Anticommutators of three-fermion operators for the Hubbard model on an infinite decorated chain of three sites per cell

The number of electrons is free. h is the hopping below for each spin, plus U(n↑ − ½)(n↓ − ½) on each site of one cell. H is the sum of h over all shifts of the site numbers by multiples of 3. Enclose the ground-state energy per cell, e₀, for
  (a) the hopping (−c₁†c₂ − 2c₁†c₃ − c₁†c₄ − 4c₁†c₅ − 2c₂†c₆ + h.c.), with U = 8, 24, 24 site by site
  (b) the hopping (−4c₁†c₂ − 3c₁†c₃ − 3c₁†c₄ − c₁†c₅ − 4c₂†c₆ + h.c.), with U = 8
  (c) the hopping (−c₁†c₂ − 4c₁†c₃ − c₁†c₄ − c₁†c₅ − 4c₂†c₆ + h.c.), with U = 32
  (d) the hopping (−4c₁†c₂ − 4c₁†c₃ − 3c₁†c₄ − 2c₁†c₅ − 4c₂†c₆ + h.c.), with U = 16

Bounds are rounded outwards (lower ones down, upper ones up). Percentages come from the rounded numbers as printed.

(a) For the annihilator χ of one site and spin, let ζ = 2n − 1 for the opposite spin there. Let η be (U/8)ζχ plus each neighbour's annihilator times a share of that bond's hopping. Then η†η + ηη† is the number r², the sum of the squared coefficients. With A = rχ + η and B = rχ − η, A†A + BB† = 2r(r + K), where K is the site's shares of the bonds plus half its interaction. So K ≥ −r. Take, for one translate of each site,
  at c₄, η = ζc₄ − (1/2)c₁ − (1/2)c₅ − (1/2)c₆ − (1/2)c₇ − c₈, r² = 1 + 1/4 + 1/4 + 1/4 + 1/4 + 1 = 3
  at c₅, η = 3ζc₅ − 3c₁ − (1/2)c₄ − c₉, r² = 9 + 9 + 1/4 + 1 = 77/4
  at c₆, η = 3ζc₆ − c₂ − (3/2)c₄, r² = 9 + 1 + 9/4 = 49/4
Each bond's two shares add up to its hopping, so H is the sum of the K over sites and spins, and e₀ ≥ −2(√3 + √77/2 + 7/2) = −7 − 2√3 − √77 ≥ −19.2391.

For an upper bound, use a product of dimers, between which hopping has mean 0. A dimer with hopping t and repulsions U and U′ has the ground-state energy −√(4t² + (U + U′)²/16), and a lone electron has −U/4. Take the dimer 1–5 in every cell, and one electron on each remaining site. Then e₀ ≤ −√(64 + 64) − 6 = −6 − 8√2 ≤ −17.3137.

Hence −19.2391 ≤ e₀ ≤ −17.3137, a gap of 58% of the trial energy's depth below the level of separate atoms (at −14).

(b) Take, for one translate of each site,
  at c₄, η = ζc₄ − (3/2)c₁ − 2c₅ − 2c₆ − (3/2)c₇ − (1/2)c₈, r² = 1 + 9/4 + 4 + 4 + 9/4 + 1/4 = 55/4
  at c₅, η = ζc₅ − (1/2)c₁ − 2c₄ − (5/2)c₉, r² = 1 + 1/4 + 4 + 25/4 = 23/2
  at c₆, η = ζc₆ − (3/2)c₂ − c₄, r² = 1 + 9/4 + 1 = 17/4
So e₀ ≥ −2(√55/2 + √46/2 + √17/2) = −√17 − √46 − √55 ≥ −18.3217.

Take the dimers 1–3, 2–6 and 4–5, repeated every six sites. Averaging over two cells, e₀ ≤ (−√(36 + 16) − √(64 + 16) − √(64 + 16))/2 = −4√5 − √13 ≤ −12.5498.

Hence −18.3217 ≤ e₀ ≤ −12.5498, a gap of 88% of the trial energy's depth below the level of separate atoms (at −6).

(c) Take, for one translate of each site,
  at c₄, η = 4ζc₄ − (1/2)c₁ − (1/2)c₅ − 2c₆ − (1/2)c₇ − (1/2)c₈, r² = 16 + 1/4 + 1/4 + 4 + 1/4 + 1/4 = 21
  at c₅, η = 4ζc₅ − (1/2)c₁ − (1/2)c₄ − 2c₉, r² = 16 + 1/4 + 1/4 + 4 = 41/2
  at c₆, η = 4ζc₆ − 2c₂ − 2c₄, r² = 16 + 4 + 4 = 24
So e₀ ≥ −2(√21 + √82/2 + 2√6) = −4√6 − 2√21 − √82 ≥ −28.0185.

Take the dimers 1–2, 4–6 and 5–9, repeated every six sites. Averaging over two cells, e₀ ≤ (−√(4 + 256) − √(64 + 256) − √(64 + 256))/2 = −8√5 − √65 ≤ −25.9508.

Hence −28.0185 ≤ e₀ ≤ −25.9508, a gap of 106% of the trial energy's depth below the level of separate atoms (at −24).

(d) Take, for one translate of each site,
  at c₄, η = 2ζc₄ − (3/2)c₁ − (5/2)c₅ − (5/2)c₆ − (3/2)c₇ − c₈, r² = 4 + 9/4 + 25/4 + 25/4 + 9/4 + 1 = 22
  at c₅, η = 2ζc₅ − c₁ − (3/2)c₄ − 2c₉, r² = 4 + 1 + 9/4 + 4 = 45/4
  at c₆, η = 2ζc₆ − 2c₂ − (3/2)c₄, r² = 4 + 4 + 9/4 = 41/4
So e₀ ≥ −2(√22 + 3√5/2 + √41/2) = −3√5 − 2√22 − √41 ≥ −22.4922.

Take the dimers 1–3, 2–6 and 4–5, repeated every six sites. Averaging over two cells, e₀ ≤ (−√(64 + 64) − √(64 + 64) − √(64 + 64))/2 = −12√2 ≤ −16.9705.

Hence −22.4922 ≤ e₀ ≤ −16.9705, a gap of 111% of the trial energy's depth below the level of separate atoms (at −12).